The magnetization curve of the spin-(½, 1, ½, 1, ½) Heisenberg chain of linked pentagons

Each cell n ∈ ℤ has spins aₙ, bₙ, cₙ, dₙ and fₙ of lengths ½, 1, ½, 1 and ½ (ħ = 1), and

H = H₀ − h Sᶻ_total, with H₀ = Σₙ [aₙ·bₙ + bₙ·dₙ + dₙ·fₙ + aₙ·cₙ + cₙ·fₙ − 0.5 fₙ·aₙ₊₁].

Bound M, the ground state's Sᶻ per cell, for h ≥ 0.

Bounds on energies, M and h are rounded outwards (lower ones down, upper ones up). Widths come from the printed bounds.

Let e(h) be the ground-state energy per cell. At h = 1, the translates of

K = a₁·b₁ + b₁·d₁ + d₁·f₁ + a₁·c₁ + c₁·f₁ − 0.5 f₁·a₂ − aᶻ₁ − bᶻ₁ − cᶻ₁ − dᶻ₁ − fᶻ₁

add up to H. The lowest sectors of K begin at −3.088 for total Sᶻ = −1 (30 states), −4.128 for 0 (36), −4.1321 for 1 (30) and −3.925 for 2 (17). So e(1) ≥ −4.133.

Below, L ≤ e comes in the same way from clusters of up to eight spins, with the best added operator that cancels between translates. These are separate certificates, which are not printed, and L(1) = −4.1102 improves on the bound from K. A matrix-product state with ⟨H₀⟩ ≤ ε and magnetization m (both rounded safely) gives e ≤ U = ε − hm, rounded up. Reversing all spins shows that M ≥ 0 for h > 0. A ground state at h is a trial state at h′, so (h′ − h)M ≤ U(h) − L(h′), and the best h′ on each side gives the last column. A cluster certificate proves M = 3.5 for h > 2.867.

h | ε | m | U | L | proved M
0 | −3.602 | 0.5 | −3.602 | −3.629 | within ±0.51
0.25 | −3.602 | 0.5 | −3.727 | −3.7317 | 0.39 to 0.51
0.5 | −3.602 | 0.5 | −3.852 | −3.8561 | 0.481 to 0.517
0.75 | −3.602 | 0.5 | −3.977 | −3.9818 | 0.490 to 0.533
1 | −3.602 | 0.5 | −4.102 | −4.1102 | 0.49 to 0.82
1.25 | −2.8087 | 1.1797 | −4.2833 | −4.306 | 0.69 to 1.50
1.5 | −2.398 | 1.5 | −4.648 | −4.6565 | 1.36 to 1.55
1.75 | −2.398 | 1.5 | −5.023 | −5.034 | 1.46 to 1.79
2 | −0.9725 | 2.2428 | −5.4581 | −5.469 | 1.69 to 2.50
2.25 | −0.4539 | 2.5 | −6.0789 | −6.0813 | 2.439 to 2.507
2.5 | −0.4539 | 2.5 | −6.7039 | −6.7056 | 2.490 to 2.521
2.75 | −0.4539 | 2.5 | −7.3289 | −7.334 | 2.49 to 3.19
3 | 2.375 | 3.5 | −8.125 | −8.125 | 3.5

The trial energy −3.602 − 0.5h exceeds L(0) by at most 0.027 and L(1) by at most 0.0082, so 0.5 − 0.027/h ≤ M ≤ 0.5 + 0.0082/(1 − h) in between. For 0.25 ≤ h ≤ 0.75, this keeps M within 0.39 to 0.54, where 1/2 is 1/7 of saturation. The trial state at h = 0 has, averaged over n, ⟨aᶻₙ⟩ = −0.096, ⟨bᶻₙ⟩ = 0.128, ⟨cᶻₙ⟩ = 0.434, ⟨dᶻₙ⟩ = 0.128, ⟨fᶻₙ⟩ = −0.096, ⟨aₙ·bₙ⟩ = −0.898, ⟨bₙ·dₙ⟩ = −1.400, ⟨dₙ·fₙ⟩ = −0.898, ⟨aₙ·cₙ⟩ = −0.185, ⟨cₙ·fₙ⟩ = −0.185 and ⟨fₙ·aₙ₊₁⟩ = 0.072.

The trial energy −2.398 − 1.5h exceeds L(1.25) by at most 0.033 and L(1.75) by at most 0.011, so 1.5 − 0.033/(h − 1.25) ≤ M ≤ 1.5 + 0.011/(1.75 − h) in between. For 1.5625 ≤ h ≤ 1.6875, this keeps M within 1.39 to 1.68, where 3/2 is 3/7 of saturation. The trial state at h = 1.5 has, averaged over n, ⟨aᶻₙ⟩ = 0.153, ⟨bᶻₙ⟩ = 0.353, ⟨cᶻₙ⟩ = 0.489, ⟨dᶻₙ⟩ = 0.353, ⟨fᶻₙ⟩ = 0.153, ⟨aₙ·bₙ⟩ = −0.688, ⟨bₙ·dₙ⟩ = −1.060, ⟨dₙ·fₙ⟩ = −0.688, ⟨aₙ·cₙ⟩ = 0.045, ⟨cₙ·fₙ⟩ = 0.045 and ⟨fₙ·aₙ₊₁⟩ = 0.106.

The trial energy −0.4539 − 2.5h exceeds L(2.25) by at most 0.0024 and L(2.75) by at most 0.0051, so 2.5 − 0.0024/(h − 2.25) ≤ M ≤ 2.5 + 0.0051/(2.75 − h) in between. For 2.375 ≤ h ≤ 2.625, this keeps M within 2.480 to 2.541, where 5/2 is 5/7 of saturation. The trial state at h = 2.25 has, averaged over n, ⟨aᶻₙ⟩ = 0.408, ⟨bᶻₙ⟩ = 0.592, ⟨cᶻₙ⟩ = 0.500, ⟨dᶻₙ⟩ = 0.592, ⟨fᶻₙ⟩ = 0.408, ⟨aₙ·bₙ⟩ = −0.068, ⟨bₙ·dₙ⟩ = −0.630, ⟨dₙ·fₙ⟩ = −0.068, ⟨aₙ·cₙ⟩ = 0.203, ⟨cₙ·fₙ⟩ = 0.203 and ⟨fₙ·aₙ₊₁⟩ = 0.192.

At h = 0.5, the rows 0.25 and 1 give (−3.7317 + 3.852)/0.25 ≤ M ≤ (−3.852 + 4.1102)/0.5. That interval depends on the cluster (a run of sites in the order a₁, b₁, c₁, d₁, f₁, a₂, …) as follows. The row a₁…a₂ beats the −4.133 of K on the same cluster, because K has only simple weights and no other added operator.

best of up to three clusters of each length, by the sum of both L | L(0.25) | L(1) | M(0.5) | width, as a part of saturation | time
a₁…a₂ | −3.749 | −4.13 | 0.41 to 0.56 | 4.3% | 0.2 s
f₁…a₃ | −3.7351 | −4.122 | 0.467 to 0.540 | 2.1% | 0.5 s
first table (up to 8 spins) | −3.7317 | −4.1102 | 0.481 to 0.517 | 1.0% | 3 s

The rounded table can't prove an exactly flat plateau, but it limits how wide one can be. A state of magnetization M has ⟨H₀⟩ ≥ L + hM for every row of the first table. To be a ground state it must lie at or below every trial energy, which is possible only between the fields listed here for chosen values of M.

M | ⟨H₀⟩ ≥ | lowest h | highest h
1/2 | −3.6061 | 0 | (−2.8087 + 3.6061)/(1.1797 − 0.5) ≤ 1.18
3/2 | −2.4065 | (−2.4065 + 2.8087)/(1.5 − 1.1797) ≥ 1.25 | (−0.9725 + 2.4065)/(2.2428 − 1.5) ≤ 1.94
5/2 | −0.4556 | (−0.4556 + 0.9725)/(2.5 − 2.2428) ≥ 2.00 | (2.375 + 0.4556)/(3.5 − 2.5) ≤ 2.84